Ground state of 27 particles with the logarithmic repulsion −ln r on a hemisphere

27 identical classical particles lie on the part z ≥ 0 of the sphere ρ² + z² = 1 (ρ is the distance from the z axis). Each of the 351 pairs adds v = −ln r, with r the straight-line distance. Enclose the lowest energy E₀ over all configurations.

Bounds, including the cost of any other n, are rounded outwards (lower ones down, upper ones up). Gaps come from the printed bounds.

The tangent in r² at r = 1.44 gives v ≥ 0.13535 − 0.24113r² (rounded outwards). All points lie in a ball of squared radius 1, so Σ_pairs r² ≤ 729, and E₀ ≥ −128.3. A regular 27-gon at ρ = 1 has the distances 0.232, 0.461, 0.684, 0.898, 1.099, 1.286, 1.455, 1.604, 1.732, 1.836, 1.916, 1.97, 1.997. Unrounded, they give v = 1.46, 0.774, 0.380, 0.108, −0.0944, −0.251, −0.375, −0.473, −0.549, −0.608, −0.650, −0.678, −0.691, so E₀ ≤ −44.4.

The best of 600 numerical descents (point group C1), with its particles grouped by place on the meridian, and with distances and energies from the unrounded positions:
particles | ρ | z | azimuths φ (°) | nearest r | Σv within
1 | 0 | 1 | – | 0.784 | 0
7 | 0.722 | 0.692 | 2 54 105 156 208 259 311 | 0.626 | 0.0411
19 | 1 | 0 | 0 19 38 57 76 95 114 133 152 171 189 208 227 246 265 284 303 322 341 | 0.329 | −27.9721
Pairs between rows add 1.6992 (1 with 2), −6.5849 (1 with 3), −34.9850 (2 with 3). The total, verified and rounded up, gives E₀ ≤ −67.801.

Let K(x, x′) = Σ_m K_m(s, s′) cos m(φ − φ′), s being the place on the meridian. If each K_m is a positive semidefinite form in a few functions of s, then Σ_ij K, with i = j included, is a sum of squares. Subtracting it and sharing the one-body terms among the pairs gives E₀ ≥ 351 min [v − 2K(x, x′) + W(x) + W(x′)] with W = −K(x, x)/26. With functions adapted to the trial configuration above, a semidefinite program picks K at sampled positions, and the minimum is then bounded rigorously on small cells that cover all positions. Its dual, the relaxed optimum, is a pair distribution that no configuration need have. The table gives its (uncertified) particle count and mean z in zones cut midway between the rows above. Gaps are relative to 27a|v′(a)| = 27.0, with a = 0.329 the median nearest distance.
functions for m = 0, 1, … | relaxed optimum | lower bound | gap | seconds
4 2 2 1 1 | 0.12 at 0.98, 5.59 at 0.8, 21.29 at 0.02 | −81.4 | 50% | 4.3
5 4 3 2 2 1 1 | 1.79 at 0.94, 5.12 at 0.69, 20.09 at ≈0 | −72.63 | 18% | 5.1
7 5 5 4 3 3 3 2 1 1 | 0.77 at 0.99, 6.9 at 0.7, 19.33 at ≈0 | −69.04 | 4.6% | 6.0
9 8 7 6 6 5 5 4 4 3 3 2 1 1 1 | 1 at 1, 6.85 at 0.7, 19.15 at ≈0 | −67.893 | 0.34% | 16
12 10 9 9 8 8 7 7 6 6 5 5 4 4 3 2 2 1 1 1 | 1 at 1, 6.94 at 0.69, 19.06 at ≈0 | −67.815 | 0.052% | 23

A harmonic costs nothing on a thin ring where its own sum vanishes. On the trial's largest row, the unrounded angles give Σ_ij cos m(φ − φ′) = 0, 0, 0, 0, 2×10⁻⁸, 0, 0.0008, 0, 0, 0, 0, 0.002, 0, 6×10⁻⁸ for m = 1 to 14. Most of the best kernel's gap of 0.014 is lost in passing from sampled positions to whole cells.

The number n of particles with z > cos(π/8) ≈ 0.924 is 1 in the trial and 1 in the best kernel's relaxed optimum. Once n is fixed, pairs with two, one or no particles there can have separate minima. For n = 1 a new kernel gives 26 × (−0.19348) + 325 × (−0.19318) ≥ −67.814. One more kernel is made for n = 0 and one for n = 2 to 27 together (104 s in all), and each n takes the best bound from any kernel, the earlier ones included:
n | E, at least
0 | −67.725
1 | −67.814
2 | −67.777
3 | −67.696
4 to 27 | −67.619
Every ground state thus has n = 1, and any other n costs at least 0.024 more. In all, −67.814 ≤ E₀ ≤ −67.801, a gap of 0.048% against the tangent's 224%.